Barta's bound for the Heisenberg model on a 20-site fragment of the simple cubic lattice

For 20 spins 1/2, H = Σ Sᵢ·Sⱼ over 30 bonds: 1–2, 1–12, 2–13, 3–4, 3–7, 4–5, 4–8, 5–6, 5–9, 6–10, 7–8, 7–11, 8–9, 8–12, 8–19, 9–10, 9–13, 9–20, 10–14, 11–12, 11–15, 12–13, 12–16, 13–14, 13–17, 14–18, 15–16, 16–17, 17–18, 19–20. Bound the lowest energy E with total Sᶻ = 0, and the step from E to the lowest energy with Sᶻ = 1.

Bounds are rounded outwards (lower ones down, upper ones up) unless marked “about”. Errors and the step's range come from the printed bounds.

Rotating the sublattice {1,3,5,8,10,11,13,16,18,20} by π about z (Marshall) makes every exchange element −1/2, so E ≥ min Hψ/ψ for any ψ > 0 on the 184,756 configurations with 10 spins down. By Lieb–Mattis the ground state has spin (10 − 10)/2 = 0, so E is its energy. If a counts antiparallel bonds, ψ = 1 has Hψ/ψ = 7.5 − a. As a is at most 30 and averages 30×2×10×10/(20×19) = 300/19, −22.5 ≤ E ≤ −8.289.

Take ψ = tᵃ with t = 1.25. Exchanging an antiparallel bond's spins adds −½t^(the change in a) to the diagonal energy. The worst configuration at 14 of the 25 values of a:
a | configurations | down spins of the worst | Hψ/ψ
30 | 2 | {2,4,6,7,9,12,14,15,17,19} | −7.5 − ½(2t⁻² + 8t⁻³ + 4t⁻⁴ + 4t⁻⁵ + 8t⁻⁶ + 4t⁻⁸) ≥ −13.047
27 | 16 | {2,4,6,7,9,11,12,14,17,19} | −6 − ½(t³ + t⁻¹ + 4t⁻² + 6t⁻³ + 3t⁻⁴ + 3t⁻⁵ + 7t⁻⁶ + 2t⁻⁸) ≥ −12.384
25 | 128 | {2,3,6,8,9,12,14,15,17,19} | −5 − ½(2t² + 1 + 4t⁻¹ + 3t⁻² + 6t⁻³ + 4t⁻⁴ + t⁻⁵ + 4t⁻⁶) ≥ −12.666
23 | 776 | {1,4,6,7,9,11,13,14,17,19} | −4 − ½(2t² + 2t + 1 + 4t⁻¹ + 4t⁻² + 5t⁻³ + 5t⁻⁴) ≥ −12.497
21 | 3824 | {1,4,6,7,8,9,13,14,15,17} | −3 − ½(t³ + 2t² + 2t + 2 + 7t⁻¹ + 5t⁻² + 2t⁻³) ≥ −12.702
19 | 12,232 | {2,4,6,7,8,9,13,14,15,17} | −2 − ½(t⁶ + t⁴ + t³ + t² + t + 2 + 6t⁻¹ + 4t⁻² + 2t⁻³) ≥ −12.703
18 | 18,732 | {2,4,6,7,8,13,14,15,17,19} | −1.5 − ½(4t⁴ + 2t² + 4 + 8t⁻¹) ≥ −13.146
17 | 24,888 | {1,4,6,7,8,12,14,16,17,19} | −1 − ½(t⁸ + t³ + 4t² + 3 + 5t⁻¹ + 2t⁻² + t⁻³) ≥ −12.478
15 | 28,440 | {1,4,6,7,8,10,12,14,16,19} | −½(t⁶ + 2t⁴ + 5t² + 3t + 2 + 2t⁻¹) ≥ −11.931
13 | 16,312 | {1,6,7,8,10,11,12,14,16,19} | 1 − ½(t⁶ + 3t⁴ + 2t³ + 4t² + 2t + t⁻¹) ≥ −11.298
11 | 4824 | {1,4…8,11,12,16,19} | 2 − ½(t⁸ + t⁶ + t⁴ + t³ + 3t² + 3t + t⁻¹) ≥ −9.704
9 | 712 | {1,4…8,11,12,15,16} | 3 − ½(t⁸ + 3t⁴ + 2t³ + t² + 2t) ≥ −7.627
7 | 72 | {1,2,10…17} | 4 − ½(t⁸ + t⁶ + t⁴ + t² + 3t) ≥ −4.765
4 | 2 | {1,2,11…18} | 5.5 − ½(2t⁸ + 2t⁴) ≥ −2.902
The other values of a give at least −13.116, so E ≥ −13.146. Raising t worsens the row a = 18, and lowering it a = 30. Numerically, those values of a hold 6.3% and 6.6% of the true state's weight.

For comparison, H is the sum of the stars of 2, 3 and 5 bonds around {1,3,5,8,10,11,13,16,18,20}, with the minima −(2 + 2)/4, −(3 + 2)/4 and −(5 + 2)/4, so E ≥ −4×1 − 4×1.25 − 2×1.75 = −12.5.

The eigenvector certifies −11.27376 ≤ E ≤ −11.27375. Barta's and Rayleigh's bounds, each optimized, with parameters counted after symmetry and errors relative to that upper end:
  tᵃ (1 parameter, 0.3 s): −13.124 (16%) and −10.584 (6.1%)
  a factor per bond (10 parameters, 0.6 s): −12.444 (10%) and −10.928 (3.1%)
  + pairs at distance 2 (23 parameters, 1 s): −12.133 (7.6%) and −11.102 (1.5%)
  + all pairs (50 parameters, 5 s): −11.820 (4.8%) and −11.191 (0.73%)
Rayleigh's best t is about 1.379, and at its unrounded value Barta's bound is about −19.7.

With 9 spins down, such functions give [−11.52, −10.817]. So by them alone the singlet–triplet gap lies between −11.52 + 11.191 = −0.329 and −10.817 + 11.82 = 1.003, which doesn't even show its sign. That sector's eigenvector certifies [−10.86976, −10.86975], and the two eigenvectors narrow the difference to [0.40399, 0.40401].